An acceptor in a spherical valence band under uniaxial strain

The Luttinger parameters are γ₁ = 1 and γ₂ = γ₃ = 0.2. With spin-3/2 matrices J, in effective atomic units, H = 0.75p² − 0.2(p·J)² − 0.05J_z² − 1/r. Enclose E, the lowest level with F_z = L_z + J_z = 5/2 and odd parity, in the 3D continuum.

Bounds are rounded outwards (lower ones down, upper ones up), and each ε up to which W ≥ 0 is proved is rounded down. Gaps and percentages come from the printed numbers.

The bands' inverse masses are 0.6 and 1.4. At p = 0 the states J_z = 3/2, 1/2, −1/2, −3/2 have energies −0.1125, −0.0125, −0.0125 and −0.1125, so the lowest edge is E₀ = −0.1125. The kinetic energy is ½p·Gp for a 12×12 matrix G, whose symmetric choice has eigenvalues 0.2 (×4), 1.2 (×6) and 2 (×2). The momenta commute, so 0.4iε_abc J_c can be added to G_ab for free, which makes them 0.6 (×10) and 3 (×2).

The kinetic energy is at least 0.3p², and the sector's lowest Coulomb level has n = 2, so E ≥ −1/(2·0.6·2²) − 0.1125 ≥ −0.3209. From above, the trial function r e^(−λr) with nℓ, m, spin = 2p, 1, 3/2 has ⟨H⟩ = 0.54λ² − 0.5λ − 0.1125, and λ = 0.46 gives E ≤ −0.2282.

To prove E ≥ ε, show that H − ε has no negative eigenvalue. For a share t of the kinetic energy, write H − ε = [t(p² + λ²)/2 − 1/r] + W. The bracket is diagonal in the Sturmians, which are Coulomb functions with the common exponent λ and ⟨1/r⟩ = 1. Its entries are tλn − 1, with n = radial nodes + ℓ + 1, so only the first few are negative. W is a sum of squares ‖Xψ‖². Projecting each Xψ on a few Sturmians can only lower it, and leaves a finite matrix (Bazley–Fox).

Take t = 0.59, λ = 0.7 and ε = −0.2571, so that W = ½p·(G − 0.59)p + diag(0.00005, 0.10005, 0.10005, 0.00005). Drop the last term, which is positive. Let c₁ to c₆ be ψ's coefficients on (nℓ, m, spin) = (2p, 1, 3/2), (3p, 1, 3/2), (4p, 1, 3/2), (4f, 3, −1/2), (4f, 2, 1/2), (4f, 1, 3/2). The bracket is nonnegative on all others, and on these it gives
  −0.174c₁² + 0.239c₂² + 0.652c₃² + 0.652c₄² + 0.652c₅² + 0.652c₆².
Projected on n ≤ 3, the term in p·(G − t)p adds
  0.2862(c₁ + 0.004076c₂ − 0.3136c₃ + (45√3/92)c₄ − (45√2/92)c₅ + (9√15/92)c₆)²
  + 0.003495(c₂ + (√10/5)c₃ − (8√3/49)c₄ + (8√2/49)c₅ − (8√15/245)c₆)²
  + 0.001750(c₃)²
  + 0.009536(c₄ − 0.3670c₅ + (8√5/89)c₆)²
  + 0.006823(c₅ − 0.1263c₆)²
  + 0.005613(c₆)².
The sum has the diagonal 0.112, 0.242, 0.683, 0.867, 0.797, 0.699. Eliminating c₆ down to c₁ gives the pivots 0.699, 0.789, 0.822, 0.673, 0.242, 0.0028. With no negative pivots, E ≥ −0.2571.

Now every square is projected on n ≤ N + 1 and ℓ ≤ max ℓ + 1. The upper bound is Rayleigh–Ritz's on n ≤ N, with its own λ, and both are checked in interval arithmetic.
N | max ℓ | functions | λ | t | lower | upper | gap/binding | seconds, given λ
2 | 1 | 1 | 0.7 | 0.58 | −0.258 | −0.228 | 0.23 | 0.1
3 | 2 | 2 | 0.65 | 0.59 | −0.2479 | −0.228 | 0.15 | 0.09
4 | 3 | 6 | 0.65 | 0.59 | −0.24554 | −0.24395 | 0.012 | 0.1
6 | 5 | 18 | 1 | 0.26 | −0.24484 | −0.244661 | 0.0014 | 0.1
8 | 6 | 34 | 1 | 0.26 | −0.244742 | −0.244703 | 2.9e-4 | 0.1
11 | 7 | 74 | 1.2 | 0.18 | −0.2447199 | −0.2447140 | 4.5e-5 | 0.2
15 | 8 | 122 | 1.2 | 0.18 | −0.24471591 | −0.24471496 | 7.2e-6 | 0.2
21 | 9 | 242 | 1.5 | 0.11 | −0.244715128 | −0.244715047 | 6.1e-7 | 0.5
The binding energy obeys 0.132215047 ≤ E₀ − E ≤ 0.132215128, and relative gaps use its lower end. The earlier lower bounds fall short of the best upper one by 58% (heaviest mass) and 9.4% (the worked projection).

Keeping only the lowest angular momenta, at N = 11 and the same λ, with t searched afresh:
max ℓ | its weight in ψ at N = 21 (uncertified) | lower | upper
1 | 0.92973 | −0.267 | −0.228
3 | 0.07016 | −0.244746 | −0.244680
5 | 1.1e-4 | −0.2447200 | −0.2447140

At N = 11 and λ = 1.2, a small t leaves more Sturmians with tλn < 1, and a large t makes W ≥ 0 fail sooner:
t | 1/(tλ) | W ≥ 0 is proved up to ε = | lower
0.02 | 41.7 | −0.1269 | none found
0.04 | 20.8 | −0.1413 | none found
0.1 | 8.33 | −0.1845 | −0.2447215
0.18 | 4.63 | −0.2421 | −0.2447199
0.35 | 2.38 | −0.3645 | −0.365

The best Ritz function's moments (uncertified), with the first trial's in brackets, are ⟨1/r⟩ ≈ 0.275 (0.230), ⟨r⟩ ≈ 4.61 (5.43), ⟨p²⟩ ≈ 0.336 (0.212), ⟨J_z⟩ ≈ 1.42 (1.50) and ⟨J_z²⟩ ≈ 2.15 (2.25).

Other levels, bounded the same way:
sector | level | lower | upper | level − E ≥ | ≤
F_z = 3/2, even | 1 | −0.69289 | −0.69285 | −0.44818 | −0.44813
F_z = 1/2, even | 1 | −0.60410 | −0.60403 | −0.35939 | −0.35931
F_z = 3/2, odd | 1 | −0.28923 | −0.28922 | −0.04452 | −0.04450

Varying the coefficient of J_z²:
coefficient of J_z² | E₀ | binding at least | at most
0 | 0 | 0.14035 | 0.14036
−0.025 | −0.05625 | 0.13540 | 0.13541
−0.05 | −0.1125 | 0.13221 | 0.13222
−0.1 | −0.225 | 0.12840 | 0.12841
−0.2 | −0.45 | 0.12479 | 0.12480